Replacing the long-range repulsion in a C₁₂H₁₀ non-Kekulé diradical with two squares by a short-range lower bound

The molecule is C₁₂H₁₀, with the SMILES [CH2]C=CC1=C2C(=C1)C=C2C=C[CH2]. Its 12 carbons, numbered in that order, have one π orbital each, and the 13 bonds are 1–2–…–7, 8–9–10–11–12, 4–7, 5–9 and 6–8. The Hamiltonian is H = −t Σ hᵢⱼ + U Σ nᵢ↑nᵢ↓ + Σ Vᵢⱼ(nᵢ − 1)(nⱼ − 1), where hᵢⱼ = Σσ (c†ᵢσ cⱼσ + h.c.) hops along a bond. Here t = 2.4 eV and U = 11.26 eV. The geometry is idealized as flat, with bonds of 1.4 Å, regular rings, radial bonds from the rings and 120° angles in the chains; 1–2–3–4, 2–3–4–5, 5–9–10–11 and 9–10–11–12 are trans. The last sum has each pair of atoms once. At r Å apart, Vᵢⱼ is Ohno's form U/√(1 + (Ur/14.4)²) rounded to 0.01 eV, which at the shortest distances gives 7.59 eV at 1.40 Å, 6.11 eV at 1.98 Å and 5.25 eV at 2.425 Å.

E₀ is the lowest energy of this finite Pariser–Parr–Pople model with 12 π electrons. How much of the repulsion can a short-range model keep, while staying below it as an operator?

Bounds are rounded outwards (lower ones down, upper ones up), and the uniform repulsion W is rounded down. Errors come from the printed numbers.

Up to one-body terms the repulsion is ½Σᵢⱼ Vᵢⱼnᵢnⱼ, with Vᵢᵢ = U. Some of its rows are:
atom 1: 11.26, 7.59, 5.25, 3.67, 2.79, 2.50, 3.08, 2.07, 2.23, 1.98, 1.67, 1.51
atom 2: 7.59, 11.26, 7.59, 5.25, 3.60, 3.24, 4.30, 2.54, 2.70, 2.29, 1.90, 1.67
atom 3: 5.25, 7.59, 11.26, 7.59, 4.99, 3.98, 4.99, 3.09, 3.49, 2.91, 2.29, 1.98
atom 4: 3.67, 5.25, 7.59, 11.26, 7.59, 6.11, 7.59, 4.26, 4.68, 3.49, 2.70, 2.23
atom 5: 2.79, 3.60, 4.99, 7.59, 11.26, 7.59, 6.11, 6.11, 7.59, 4.99, 3.60, 2.79
atom 6: 2.50, 3.24, 3.98, 6.11, 7.59, 11.26, 7.59, 7.59, 6.11, 3.98, 3.24, 2.50

Put xᵢ = nᵢ − 1, so that Σxᵢ = 0; all eigenvalues below are on such neutral vectors. If V − W is positive semidefinite on them, dropping ½x·(V − W)x can only lower the energy. This is Onsager's argument, and it leaves the repulsion W and a one-body potential. The simpler model's ground state, tried in the full H, also gives an upper bound. A uniform on-site W can be as large as V's least eigenvalue, 1.627 eV, whose charge pattern is (0.001, 0.08, −0.18, 0.43, −0.49, 0.40, −0.29, −0.29, 0.43, −0.18, 0.08, 0.001). With W = 1.62 eV, the dropped term's mean in H's numerical ground state is spread over V's eigenvectors as follows.

eigenvalue v | ⟨x²⟩ along it | ½(v − 1.62)⟨x²⟩
1.627 | 0.6604 | 0.002
2.189 | 0.5843 | 0.166
2.623 | 0.5502 | 0.276
3.050 | 0.5186 | 0.371
3.162 | 0.5122 | 0.395
4.618 | 0.3514 | 0.527
5.089 | 0.3171 | 0.550
7.258 | 0.2253 | 0.635
8.808 | 0.1919 | 0.690
16.279 | 0.0847 | 0.621
21.373 | 0.0516 | 0.510

A small semidefinite program then chooses, for each of three ranges, a W that is positive semidefinite on neutral vectors and makes that mean nearly least, and V − W ⪰ 0 is checked exactly after rounding. The table has one entry of each symmetry class where some W isn't 0.

atom or pair | V | W on-site | W up to one bond | W up to two bonds
1 | 11.26 | 5.33 | 6.84 | 8.32
2 | 11.26 | 0.87 | 4.12 | 6.38
3 | 11.26 | 3.43 | 3.76 | 6.22
4 | 11.26 | 0.24 | 4.16 | 5.16
5 | 11.26 | 2.50 | 2.61 | 6.36
6 | 11.26 | 0.26 | 2.68 | 6.38
7 | 11.26 | 3.55 | 5.49 | 5.92
1–2 | 7.59 | 0 | 2.13 | 3.94
2–3 | 7.59 | 0 | 0.62 | 2.88
3–4 | 7.59 | 0 | 1.31 | 2.32
4–5 | 7.59 | 0 | 0.82 | 2.50
4–7 | 7.59 | 0 | 1.72 | 2.02
5–6 | 7.59 | 0 | −0.13 | 2.78
6–7 | 7.59 | 0 | 1.21 | 2.98
1–3 | 5.25 | 0 | 0 | 1.74
2–4 | 5.25 | 0 | 0 | 0.39
3–5 | 4.99 | 0 | 0 | 0.80
3–7 | 4.99 | 0 | 0 | 0.25
4–6 | 6.11 | 0 | 0 | 1.09
4–9 | 4.68 | 0 | 0 | 0.18
5–7 | 6.11 | 0 | 0 | 1.40
7–8 | 4.68 | 0 | 0 | 0.77

Each interacting model's energy is certified by Barta's inequality in Lieb's cone of spin-reflection-positive states, in about 5.4 s. The best determinant found, with Sᶻ = 1, gives −23.712 eV, which is 1.373 eV above the last row's upper bound. Errors are measured from that bound, as shares of this correlation energy.

W | largest eigenvalue of V − W | dropped term's mean in H's state | Σ⟨nᵢ↑nᵢ↓⟩ in the simpler model | E₀ ≥ | E₀ ≤ | lower bound's error
none (Hartree) | 21.37 | 8.021 | degenerate | −35.250 | – | 740%
uniform on-site | 19.75 | 4.743 | 2.55 | −30.874 | −23.586 | 422%
on-site | 18.88 | 3.472 | 2.36 | −29.265 | −24.069 | 304%
up to one bond | 14.44 | 1.639 | 2.21 | −26.948 | −24.791 | 136%
up to two bonds | 9.00 | 0.757 | 2.11 | −25.894 | −25.026 | 59%
all of V | 0.00 | 0.000 | 2.02 | −25.086 | −25.085 | –

Cutting V off in the fluctuations x, while keeping the one-body potential, isn't safe. Taking U alone or U and the bonds' Vᵢⱼ as W leaves least eigenvalues of −9.63 and −10.85 eV in V − W, and gives energies of about −14.786 and −37.889 eV, the first of which is above E₀.